The low levels of an electron and 7 charges in a centred trigonal prism

Centre 1 (charge 8) is at (0,0,0); centres 2–4 (charge −0.5) are at height z = 1.5, 2 from the z axis, at azimuths 0°, 120° and 240°; centres 5–7 (charge −0.5) are at height z = −1.5, 2 from the z axis, at azimuths 0°, 120° and 240°. They are held fixed. An electron in ℝ³, at distances r₁, …, r₇ from them, has H = −½Δ − 8/r₁ + 0.5/r₂ + … + 0.5/r₇ in atomic units. Which levels lie below −1.62, and in what order?

Bounds are rounded outwards (lower ones down, upper ones up). Gaps come from the printed bounds.

The point group D₃h makes the sites within {2–7} equivalent. Its 6 symmetry sectors are named here by a function that belongs to each, about the centroid, (s) being the invariant one and φ the azimuth; (x,y) and (xz) are 2-fold. The second level of (s) is called 2(s). One s orbital on each of the 7 sites spans 2×(s), (x,y), (z) and (xz), and the 21 p orbitals span 2×(s), 4×(x,y), 3×(z), 3×(xz), (sin 3φ) and (z sin 3φ).

Charge 8 alone has shells at −32, −8 and −32/9, and the others add 1.20 at its site. First-order perturbation theory within each shell is uncertified, and its states, described in brackets, needn't resemble the true ones. Matched to each sector's levels by rank, it puts 1(s) (1s) near −30.80, 1(x,y) (2p) near −6.801, 2(s) (2s) near −6.800, 1(z) (2p) near −6.799, 2(x,y) (mostly 3p) near −2.401, 3(s) (mostly 3d) near −2.378, 4(s) (mostly 3s) near −2.362, 2(z) (3p) near −2.355, 1(xz) (3d) near −2.343 and 3(x,y) (mostly 3d) near −2.331.

By Birman–Schwinger, the levels below −(1.8)²/2 are as many as the eigenvalues above 1.8 of Σ ZᵢPᵢₙ/n, where Zᵢ is site i's charge and Pᵢₙ projects on its shell n of Sturmians (hydrogen orbitals with exponent 1.8) in the inner product of −½Δ + 1.62. Past shell N, 0 ≤ 1/n ≤ 1/(N+1). The count is largest with 1/(N+1) for the charge 8 and 0 for the negative ones, and smallest the other way round. The larger count is finite once 8/(N+1) < 1.8, from N = 4 on. Interval arithmetic gives these numbers of levels in each sector, and of states in all:
N | (s) | (x,y) | (z) | (xz) | others | states | time
2 | ≥2 | ≥1 | ≥1 | ≥0 | ≥0 | ≥5 | 7 ms
3 | ≥3 | ≥2 | ≥1 | ≥1 | ≥0 | ≥10 | 9 ms
4 | 4 | 3 | 2 | 1 | 0–1 | 14–15 | 20 ms
6 | 4 | 3 | 2 | 1 | 0 | 14 | 50 ms
So exactly 14 states, not counting spin, lie below −1.62.

Moving the exponent from 1.8 until a count changes encloses each level E.
level | N=4 (0.1 s) | N=8 (0.6 s) | N=11 (3.3 s) | functions | last gap/(−E)
1(s) | [−32.1, −27.3] | [−32.0, −29.3] | [−31.9, −30.0] | 353 | 6%
2(s) | [−7.89, −5.69] | [−7.02, −6.31] | [−7.00, −6.47] | 353 | 8%
3(s) | [−3.28, −1.95] | [−2.70, −2.29] | [−2.50, −2.34] | 353 | 7%
4(s) | [−2.97, −1.78] | [−2.52, −2.10] | [−2.45, −2.18] | 353 | 12%
1(x,y) | [−7.97, −5.75] | [−7.45, −6.52] | [−7.12, −6.67] | 600 | 7%
2(x,y) | [−3.30, −1.95] | [−2.70, −2.29] | [−2.58, −2.35] | 600 | 10%
3(x,y) | [−3.03, −1.78] | [−2.61, −2.14] | [−2.49, −2.23] | 600 | 12%
1(z) | [−7.96, −5.74] | [−7.44, −6.52] | [−7.12, −6.67] | 339 | 7%
2(z) | [−3.02, −1.78] | [−2.60, −2.13] | [−2.56, −2.23] | 339 | 15%
1(xz) | [−3.29, −1.90] | [−2.68, −2.26] | [−2.48, −2.31] | 578 | 7%
Of 35 pairs of levels in different sectors, these columns order 19, 19 and 19. N = 11 proves 1(s) < (1(x,y), 1(z), 2(s), not fully ordered) < (2(x,y), 2(z), 3(s), 3(x,y), 1(xz), 4(s), not fully ordered).

The counts are also what Lehmann's method needs. If (H−λ)(H+1.62) is negative on the span of m independent trial functions of a sector, the top m of its counted levels lie above λ. With Ritz's upper bounds, even-tempered s, p, d and f Gaussians of that symmetry give
1(s) in [−30.8015, −30.7999], 2(s) in [−6.8014, −6.7999], 3(s) in [−2.3871, −2.3820] and 4(s) in [−2.3716, −2.3663] (154 functions, 10 s);
1(x,y) in [−6.80141, −6.80066], 2(x,y) in [−2.4074, −2.4039] and 3(x,y) in [−2.3398, −2.3348] (180 functions, 36 s);
1(z) in [−6.79923, −6.79849] and 2(z) in [−2.3624, −2.3594] (126 functions, 9.0 s);
1(xz) in [−2.3510, −2.3460] (165 functions, 33 s).
Taking the better of each pair of bounds, 1(s) < (1(x,y), 2(s), overlapping) < 1(z) < 2(x,y) < 3(s) < 4(s) < 2(z) < 1(xz) < 3(x,y).

Among the pairs of levels in different sectors that the first-order estimate orders, these bounds confirm 34 and reverse none.

With all lengths times 1.5, N = 11 gives 1(s) in [−32, −30], 1(x,y) in [−7.72, −6.95], 2(s) in [−7.36, −6.82], 1(z) in [−7.72, −6.95], 2(x,y) in [−3.01, −2.68], 3(s) in [−3.01, −2.68], 4(s) in [−2.88, −2.55], 2(z) in [−2.92, −2.57], 1(xz) in [−3.01, −2.68] and 3(x,y) in [−2.93, −2.57]. These enclosures don't show that any pair changes order.